Closed-walk bounds for the Γ-matrix Kitaev model on a 2/5-depleted body-centred cubic lattice, K = (2, 1)

Spins 3/2, each with five anticommuting Hermitian matrices Γ that square to 1, sit on an infinite body-centred cubic lattice with 2/5 of its sites removed. Its 3D cell has three sites (A1, A2, B), and A2(0,−1,0) is A2 shifted by (0,−1,0) cells. Each cell's five bonds form two symmetry classes:
class 1, K₁ = 2: A1–A2, A1–A2(0,−1,0), A1–A2(−1,−1,0) (making sheets)
class 2, K₂ = 1: A1–B(0,0,1), A2–B (making three-site paths)
A site uses a different Γ for each of its bonds in H = Σ K ΓᵢΓⱼ. Bound the ground-state energy per site, e, without assuming a flux sector.

Bounds are rounded outwards (lower ones down, upper ones up). Gaps come from the printed bounds.

Kitaev's mapping turns H into free Majorana fermions with conserved bond signs uᵢⱼ = −uⱼᵢ = ±1. For the best signs, e = −⟨|ε|⟩/2, averaged over the eigenvalues ε of Mᵢⱼ = iKuᵢⱼ. Row sums show |ε| ≤ 7. The moments μₙ = ⟨εⁿ⟩ count closed walks, and odd loops cancel against their reverses. Let w₁, w₂, w₃, w₄ be the mean product of iu around these loops, from −1 (π flux) to 1:
w₁: A1–A2–A1(1,1,0)–A2(1,0,0)–A1(1,0,0)–A2(0,−1,0), one hexagon a cell
w₂: A1–A2–A1(0,1,0)–B(0,1,1)–A2(0,1,1)–A1(0,1,1)–A2(0,0,1)–B(0,0,1), three octagons a cell
w₃: A1–A2–A1(0,1,0)–A2(0,1,0)–A1(1,2,0)–A2(1,1,0)–A1(1,1,0)–A2(1,0,0)–A1(1,0,0)–A2(0,−1,0), three decagons a cell
w₄: A1–A2–A1(1,1,0)–A2(1,0,0)–A1(1,0,0)–B(1,0,1)–A2(1,0,1)–A1(1,1,1)–A2(0,0,1)–B(0,0,1), six decagons a cell
With ΣK² = 13 at A1 and 2 at B,
  μ₂ = 28/3
  μ₄ = 584/3
  μ₆ = 14392/3 + 256w₁
  μ₈ = 382880/3 + 18432w₁ + 256w₂
  μ₁₀ = 10659808/3 + 912640w₁ + 19840w₂ + 20480w₃ + 2560w₄

Cauchy–Schwarz gives e ≥ −√μ₂/2 ≥ −1.5276. An even polynomial that touches t = |ε| from above at 2 and 5 uses more:
  5900 + 2211t² − 68t⁴ + t⁶ − 6860t = (t − 2)²(t − 5)²(59 + 14t + t²) ≥ 0.
Averaging gives 6860⟨|ε|⟩ ≤ 18096 + 256w₁, which is at most 18352, at w₁ = 1. So e ≥ −2294/1715 > −1.3377.

For a trial sector, take u = 1 along each bond as listed, but −1 on A1–A2 and A1(0,0,1)–A2(−1,−1,1), repeated by (1,0,0), (0,1,2) and (0,1,0). Then w₁ = 1, w₂ = −1/3, w₃ = 1 and w₄ = −1/3, and this sector has μ₄ = 584/3 and μ₆ = 15160/3. Hölder's inequality gives e ≤ −√(μ₂³/μ₄)/2 ≤ −1.0218, and polynomials under |ε| of degree 8, 12, 16 and 32 give −1.1418, −1.1745, −1.1881 and −1.2155. An uncertified band sum is −1.2330.

Any even polynomial above |ε| on [0, 7] bounds e from below once every loop is given its worst flux. A linear program picks one of each degree, and Sturm's theorem checks it. The last two columns describe the uncertified optimum, and like the gap they use the loop relations.
degree | loop types | e ≥ | with loop relations | relative gap to −1.2155 | touches at t | w₁, w₂, w₃, w₄
2 | 0 | −1.5276 | −1.5276 | 26% | 3.1 | –
4 | 0 | −1.4283 | −1.4283 | 18% | 2.6, 7.0 | –
6 | 1 | −1.3345 | −1.3345 | 9.8% | 1.8, 5.2 | 1
8 | 2 | −1.3162 | −1.3162 | 8.3% | 1.6, 4.9, 7.0 | 1, −1
10 | 4 | −1.2866 | −1.2843 | 5.7% | 1.2, 3.9, 5.7 | 1, −0.33, 1, −0.33
12 | 10 | −1.2809 | −1.2762 | 5.0% | 1.1, 3.6, 5.6, 7.0 | 1, −0.33, 1, −0.33
14 | 27 | −1.2713 | −1.2603 | 3.7% | 0.8, 3.1, 4.8, 5.9 | 1, −0.33, 1, −0.33
16 | 87 | −1.2707 | −1.2562 | 3.3% | 0.8, 2.9, 4.7, 5.8, 7.0 | 1, −0.33, 1, −0.33
Loops of types 1 and 2 merge into one of type 4, whose sign is their product. That relation requires w₁ − w₂ + w₄ ≤ 1. Without the relations, the optimum at degree 10 has w₁ = 1, w₂ = −1 and w₄ = 1, which makes the left side 3.

The best lower bound is the table's entry for degree 16 with loop relations, from a separate polynomial that isn't printed. So −1.2562 ≤ e ≤ −1.2155. The 0.0407 between the bounds is too wide for this energy argument to fix the sign of w₁, w₂ or w₃. Only w₁, w₂ and w₃ were tested in this way.